Sturmian bounds for Li₂He₂H₄¹³⁺ as a piece of the diamond lattice

Nuclei 1–8, of charges 1, 2, 1, 1, 3, 1, 3, 2, are fixed at (0,3,1), (1,0,2), (1,2,0), (1,4,2), (2,1,1), (2,3,3), (3,2,2) and (4,3,1), in units of 0.8/√3. An electron in ℝ³, at distances r₁, …, r₈ from them, has H = −½Δ − 1/r₁ − 2/r₂ − 1/r₃ − 1/r₄ − 3/r₅ − 1/r₆ − 3/r₇ − 2/r₈ in atomic units. We enclose its ground energy E.

Bounds are rounded outwards (lower ones down, upper ones up), and the ratios Mv/v up for E's lower bound and down for its upper one. Gaps and percentages of −E come from the printed bounds.

The point group C₂ makes the sites within {1,4}, {2,8}, {3,6} and {5,7} equivalent. The table gives the distances Rᵢⱼ, the potential of the other charges Zⱼ, and ⟨H⟩ (rounded up) in each nucleus's own 1s orbital. Distances, overlaps and matrices are shown rounded, but used unrounded.
site | to 1 | to 2 | to 3 | to 4 | to 5 | to 6 | to 7 | to 8 | Σ Zⱼ/Rᵢⱼ | 1s energy
1 | 0 | 1.53 | 0.8 | 0.8 | 1.31 | 1.31 | 1.53 | 1.85 | 9.91 | −8.51
2 | 1.53 | 0 | 1.31 | 1.85 | 0.8 | 1.53 | 1.31 | 2.01 | 9.65 | −11.1
3 | 0.8 | 1.31 | 0 | 1.31 | 0.8 | 1.53 | 1.31 | 1.53 | 11.6 | −9.22
5 | 1.31 | 0.8 | 0.8 | 1.53 | 0 | 1.31 | 0.8 | 1.31 | 11.2 | −15.4
Site 5 gives E ≤ −15.4, and merging all 14 units of charge gives E ≥ −98.

In the inner product of −½Δ + k²/2, k/rᵢ = Σₙ Pᵢₙ/n, where Pᵢₙ projects on the n² Sturmians of shell n about site i (hydrogen orbitals, all with exponent k). So H ≥ −k²/2 exactly when K = Σ ZᵢPᵢₙ/n is at most k (Birman–Schwinger). Past shell N, replacing 1/n by 1/(N+1) raises K and gives a lower bound on E, while replacing it by 0 gives an upper bound. As Σₙ Pᵢₙ = 1, either leaves a finite matrix.

For N = 1, K ≤ 7 + ½Σ ZᵢPᵢ₁, and that sum's nonzero eigenvalues are those of Mᵢⱼ = S(Rᵢⱼ)Zⱼ, with the overlap S(R) = (1+kR)e^(−kR). For a positive v, the top one lies between the least and greatest (Mv)ᵢ/vᵢ (Collatz–Wielandt). At k = 8.6, S(0.8) = 0.0081 and the rest are under 0.0005. With v = 1 the greatest ratio is 3.050. So K ≤ 7 + 3.050/2 ≤ 8.6, and E ≥ −36.98.
For the upper bound, K ≥ Σ ZᵢPᵢ₁. At k = 3.8, S(0.8) = 0.193, S(1.31) = 0.042, S(1.53) = 0.020, S(1.85) = 0.0072 and S(2.01) = 0.0041. Here are M, with its columns summed over equivalent sites, and a v:
M | 1,4 | 2,8 | 3,6 | 5,7 | v | Mv/v
1 | 1.193 | 0.055 | 0.235 | 0.186 | 0 | –
2 | 0.027 | 2.008 | 0.062 | 0.705 | 3 | 3.928
3 | 0.235 | 0.124 | 1.020 | 0.705 | 2 | 4.024
5 | 0.062 | 0.470 | 0.235 | 3.580 | 8 | 3.814
So K reaches 3.814 ≥ 3.8, and E ≤ −7.22.

More shells, with k tuned, give these bounds in interval arithmetic. Only functions invariant under C₂ are needed, as the ground state is positive.
N | functions | tail 14/(N+1) | lower | upper | gap/(−E) | time
1 | 4 | 7 | −36.3 | −7.3 | 175% | 30 ms
2 | 20 | 14/3 | −22.9 | −10.1 | 77% | 30 ms
3 | 56 | 7/2 | −18.6 | −12.9 | 34% | 40 ms
4 | 120 | 14/5 | −17.4 | −14.9 | 15% | 70 ms
6 | 364 | 2 | −16.84 | −16.34 | 3.0% | 0.3 s
8 | 816 | 14/9 | −16.74 | −16.52 | 1.3% | 1.4 s
10 | 1540 | 14/11 | −16.70 | −16.58 | 0.72% | 4.3 s
From N = 6 to 10 the gap falls like N^−2.8. The upper bound passes site 5's −15.4 by N = 6. An uncertified Ritz calculation in 416 Gaussians gives −16.65.

A cut only misprices the weight beyond it. Here, uncertified, are the N = 10 trial state's weights ⟨Pᵢₙ⟩ in percent, the Gaussians' ⟨1/rᵢ⟩ = −∂E/∂Zᵢ, and the same derivative of the N = 2 lower bound.
site | n=1 | 2 | 3 | 4 | 5 | 6 | 7 | n>7 | ⟨1/rᵢ⟩ | at N=2
1 | 0.1 | 1.2 | 7.1 | 21.8 | 33.1 | 21.1 | 5.5 | 10.1 | 0.748 | 2.10
2 | 1.8 | 8.6 | 24.3 | 31.8 | 18.7 | 6.7 | 2.7 | 5.4 | 1.02 | 2.13
3 | 1.3 | 8.9 | 26.5 | 33.3 | 17.1 | 5.3 | 2.3 | 5.3 | 1.03 | 2.12
5 | 37.6 | 28.7 | 19.5 | 9.7 | 2.1 | 0.8 | 0.4 | 1.2 | 2.30 | 4.26
So ⟨−½Δ⟩ ≈ −16.65 + 2×0.748 + 4×1.02 + 2×1.03 + 6×2.30 ≈ 4.8. Cutting only some sites from 8 shells to 2 drops the lower bound from −16.74 to −18.24 for {2,8} (9.0% of −E), −17.85 for {1,4} (6.7%), −17.40 for {3,6} (4.0%) and −17.27 for {5,7} (3.2%).

Taking one nucleus away, with the others fixed, releases its repulsion less the rise in E:
removed | N | new E | repulsion lost | net energy released
1 | 7 | [−16.01, −15.74] | [9.90, 9.91] | [8.94, 9.34]
2 | 7 | [−14.85, −14.60] | [19.30, 19.31] | [17.20, 17.58]
3 | 7 | [−15.77, −15.47] | [11.55, 11.56] | [10.32, 10.75]
5 | 7 | [−12.19, −11.90] | [33.64, 33.65] | [28.84, 29.26]
Losing nucleus 5 provably releases most among these.